Rydberg blockade on an 18-site patch of the honeycomb lattice, at detuning Δ = 0.5

18 atoms sit on a triangular grid of spacing 1 (dots are empty):
   .   1   .   2   .
 .   .   3   4   .   .
   5   6   .   7   8
 9   .  10  11   .  12
  13  14   .  15  16
 .   .  17  18   .   .
A radius of 2.3 blockades 68 pairs. No such pair may be doubly excited. In units of half the Rabi frequency, H = −Σ σˣᵢ − Δk on the allowed configurations, where k counts excited atoms and Δ = 0.5. Bound the lowest energy E₀.

Bounds, including those on Hψ/ψ, ⟨k⟩ and the cliques' levels, are rounded outwards (lower ones down, upper ones up). Widths come from the printed bounds.

Keeping the blockade only inside the cliques {1,2,3,4}, {5,6,9,10,13,14}, {7,8,11,12,15,16}, {17,18} enlarges the space, which can only lower the energy. Each clique is then a superatom whose drive grows as √size, with lowest level −(0.5 + √(0.25 + 4×6))/2 > −2.713, −(0.5 + √(0.25 + 4×4))/2 > −2.266 and −(0.5 + √(0.25 + 4×2))/2 > −1.687, so E₀ ≥ −2×2.713 − 2.266 − 1.687 = −9.379.

Off-diagonal elements are ≤ 0, so E₀ ≥ min Hψ/ψ for any ψ > 0 (Barta). The N(k) configurations with k excitations leave at most F(k) atoms free to be excited. Take ψ = 0.53ᵏ. Then Hψ/ψ (last column) is lowest for an excited set that leaves the most free:
k | N | such a set | its free atoms | F | −k/0.53 − 0.5k − 0.53F ≥
0 | 1 | {} | {1…18} | 18 | −9.54
1 | 18 | {1} | {7…18} | 12 | −8.75
2 | 85 | {1,9} | {7,8,11,12,15,16,17,18} | 8 | −9.02
3 | 118 | {1,9,17} | {7,8,12,16} | 4 | −9.29
4 | 34 | {1,7,9,17} | {} | 0 | −9.55
So this ψ gives E₀ ≥ −9.55. From above, ψ = 0.5ᵏ weights the rows by N×0.25ᵏ ≈ 1, 4.50, 5.31, 1.84, 0.133. The unrounded weights give ⟨k⟩ ≥ 1.656, so E₀ ≤ −(0.5 + 2/0.5)⟨k⟩ ≤ −7.45.

Now let ψ be any function of k. Barta gives E₀ ≥ −9.11 if every ratio r(k) = ψ(k+1)/ψ(k) has F(k)r(k) ≤ 9.11 − 0.5k − k/r(k−1). Rounding each down:
  r(0) = 9.11/18 → 0.506
  r(1) = (9.11 − 0.5 − 1/0.506)/12 → 0.552
  r(2) = (9.11 − 1 − 2/0.552)/8 → 0.56
  r(3) = (9.11 − 1.5 − 3/0.56)/4 → 0.563
and finally 9.11 − 2 − 4/0.563 ≈ 0.0052 ≥ 0. This is a tridiagonal eigenproblem with squared off-diagonals (k+1)F(k) = 18, 24, 24, 16. Rayleigh's upper bound replaces F(k) by its mean (k+1)N(k+1)/N(k), giving 18, 2²×85/18 ≈ 18.9, 3²×118/85 ≈ 12.5, 4²×34/118 ≈ 4.61.

Or each excited atom brings its own factor:
atoms | neighbours | factor | true occupation ≈
1, 2 | 1: {2…6} | 0.58 | 0.15
9, 12 | 9: {5,6,10,13,14} | 0.54 | 0.25
13, 16 | 13: {5,6,9,10,14,17} | 0.54 | 0.10
17, 18 | 17: {10,11,13,14,15,18} | 0.7 | 0.20
5, 8 | 5: {1,3,6,9,10,13,14} | 0.54 | 0.08
3, 4 | 3: {1,2,4,5,6,7,10,11} | 0.55 | 0.09
14, 15 | 14: {5,6,9,10,11,13,15,17,18} | 0.26 | 0.03
6, 7 | 6: {1,3,4,5,7,9,10,11,13,14} | 0.51 | 0.04
10, 11 | 10: {3…7,9,11,13,14,15,17,18} | 0.26 | 0.01
Of the 256 configurations, none is worse than the first of these three:
  {1,7,14} excited, none free: −1.5 − 1/0.58 − 1/0.51 − 1/0.26 ≥ −9.032
  {3,13,15} excited, none free: −1.5 − 1/0.55 − 1/0.54 − 1/0.26 ≥ −9.017
  {3,12,14} excited, none free: −1.5 − 1/0.55 − 1/0.54 − 1/0.26 ≥ −9.017
So E₀ ≥ −9.032, against −9.55 with one factor.

Barta's and Rayleigh's bounds, each optimized separately, with parameters counted after symmetry and widths relative to the 5.7919 that driving provably gains below −2:
  ψ(k), from the two tridiagonal eigenvalues (4 parameters): [−9.1048, −7.5098], 28%
  a factor per excited atom (9 parameters): [−8.9604, −7.7453], 21%
  × a function of k (12 parameters): [−8.3492, −7.7614], 10%
  × a factor per free atom (20 parameters): [−7.9000, −7.7896], 1.9%
  × pair factors at distance 2 in the blockade graph (48 parameters): [−7.8492, −7.7908], 1.0%
  eigenvector (all 256 configurations): [−7.7920, −7.7919]

Elsewhere ψ(k) gives [−3.53, −3.28] at Δ = −4, [−8.07, −6.72] at Δ = 0, [−12.96, −10.74] at Δ = 2 and [−80.80, −80.23] at Δ = 20. For large Δ the ends approach −4Δ − 16/Δ and −4Δ − 4.61/Δ.